Ground-state energy in 3 dimensions of jellium with the softened repulsion 1/√(r² + 1)

Identical classical particles lie in 3 dimensions at mean density 1, with the pair energy v(r) = 1/√(r² + 1). A uniform neutralizing background removes the k = 0 Fourier component. Bound e₀, the infimum of the energy per particle e over all periodic configurations, with any cell and any number of particles in it.

Bounds are rounded outwards (lower ones down, upper ones up). Gaps come from the printed bounds, and shares of the slack are rounded so that they add up.

The potential is a mixture of Gaussians, v = ∫ exp(−τr²) dμ with dμ = τ^(−1/2) exp(−τ) dτ/√π. Each is positive and has a positive transform, so it contributes at least the larger of 0 and [(π/τ)^(3/2) − 1]/2, before the background is subtracted. So split v at τ = π into the narrow part s and the wide part w, with ŵ(k) = ∫₀^π (π/τ)^(3/2) exp(−π²k²/τ) dμ. Poisson summation gives
e = b + ½ Σ n s(r) + ½ Σ m ŵ(k),
where n is the mean number of partners at distance r, m ≥ 0 is the Bragg intensity at |k| > 0 (1 for each reciprocal vector of a lattice), and transforms use exp(−2πik·x). Both sums are nonnegative, as in Onsager's argument, so e₀ ≥ b = [−ŝ(0) − w(0)]/2 ≈ (−0.0089508 − 0.9878111)/2, which rounds down to −0.4983810.

Crystals, with both sums taken over all shells and their tails bounded:
crystal | first two r (n) | ½ Σ n s | first two k (m) | ½ Σ m ŵ | e, at most
bcc | 1.091 (8), 1.26 (6) | 0.0006643 | 1.122 (12), 1.587 (6) | 0.0024013 | −0.495315
fcc | 1.122 (12), 1.587 (6) | 0.000661 | 1.091 (8), 1.26 (6) | 0.002466 | −0.495254
ideal hcp | 1.122 (12), 1.587 (6) | 0.000661 | 1.029 (1.5), 1.091 (2) | 0.002477 | −0.495243
A15 | 1 (1.5), 1.118 (6) | 0.0006894 | 1 (1.5), 1.118 (6) | 0.0026483 | −0.495043
simple cubic | 1 (6), 1.414 (12) | 0.0008832 | 1 (6), 1.414 (12) | 0.0039749 | −0.493522
diamond | 0.866 (4), 1.414 (12) | 0.001434 | 0.866 (4), 1.414 (12) | 0.009013 | −0.487934

The sums can't both be small. For any radial Schwartz function g, Σ n g(r) − Σ m ĝ(k) = ĝ(0) − g(0), so g ≤ s and ĝ ≥ −ŵ give Cohn and Kumar's bound e₀ ≥ b + [ĝ(0) − g(0)]/2. One shell, the same in r and k, satisfies this identity for every cubic in x = πr² times e⁻ˣ if 8x² − 42x + 35 = 0 and n = m = eˣ/((4/3)x − 1). The larger root is x = 4.211, so r = 1.1578 and n = 14.61. A cubic can thus gain at most (14.61/2)(8.216×10⁻⁵ + 0.0002823), which rounds up to 0.00267. With x = πr² and y = πk², the transform takes x, x², x³ times e⁻ˣ to 1.5 − y, 3.75 − 5y + y², 13.125 − 26.25y + 10.5y² − y³ times e⁻ʸ. So
g = (−0.01294 + (3.101×10⁻⁵)x + 0.003228x² − 0.0005212x³) e⁻ˣ has
ĝ = (−0.007629235 − 0.00248951y − 0.0022446y² + 0.0005212y³) e⁻ʸ.
Interval arithmetic proves both inequalities for this pair, which gains 0.0026553825: e₀ ≥ −0.49573.

Optimized polynomials, verified in the same way. Gaps are relative to the correlation energy, 0.4953, by which the upper bound undercuts the 0 of uncorrelated particles. The shells (uncertified) are the first with a weight over 0.001 in the relaxed optimum, the cheapest n, m ≥ 0 that obey Poisson's formula to that degree. No configuration need have them.
degree | r (n) | k (m) | lower bound | gap | seconds
3 | 1.158 (14.6) | 1.158 (14.6) | −0.495719 | 0.082% | 0.1
7 | 1.144 (13.5), 1.918 (33.5) | 1.144 (13.5), 1.918 (33.5) | −0.495562 | 0.050% | 0.2
11 | 1.142 (13.4), 1.886 (27.8) | 1.142 (13.4), 1.886 (27.8) | −0.495549 | 0.047% | 0.3
19 | 1.142 (13.4), 1.871 (25) | 1.142 (13.4), 1.871 (25) | −0.495545 | 0.046% | 0.3
31 | 1.142 (13.4), 1.871 (24.9) | 1.142 (13.4), 1.871 (24.9) | −0.495545 | 0.046% | 0.5
So −0.495545 ≤ e₀ ≤ −0.495315.

On the bcc crystal, the slack n (s − g)/2 or m (ŵ + ĝ)/2 of the last g is shared as 22.4% at r = 1.091, 35.1% at r = 1.26, 2.6% at r = 1.782, 7.2% at k = 1.122, 29.6% at k = 1.587, 1.1% at k = 1.944 and 2.0% farther out.

With the g of degree 31, Σ n (s − g) is at most twice the gap of 0.000230 in any configuration at least as good as the best crystal here. For r ≤ 0.9, s − g ≥ 0.00059, so a particle averages at most 0.78 partners there, where an ideal gas has 3.1.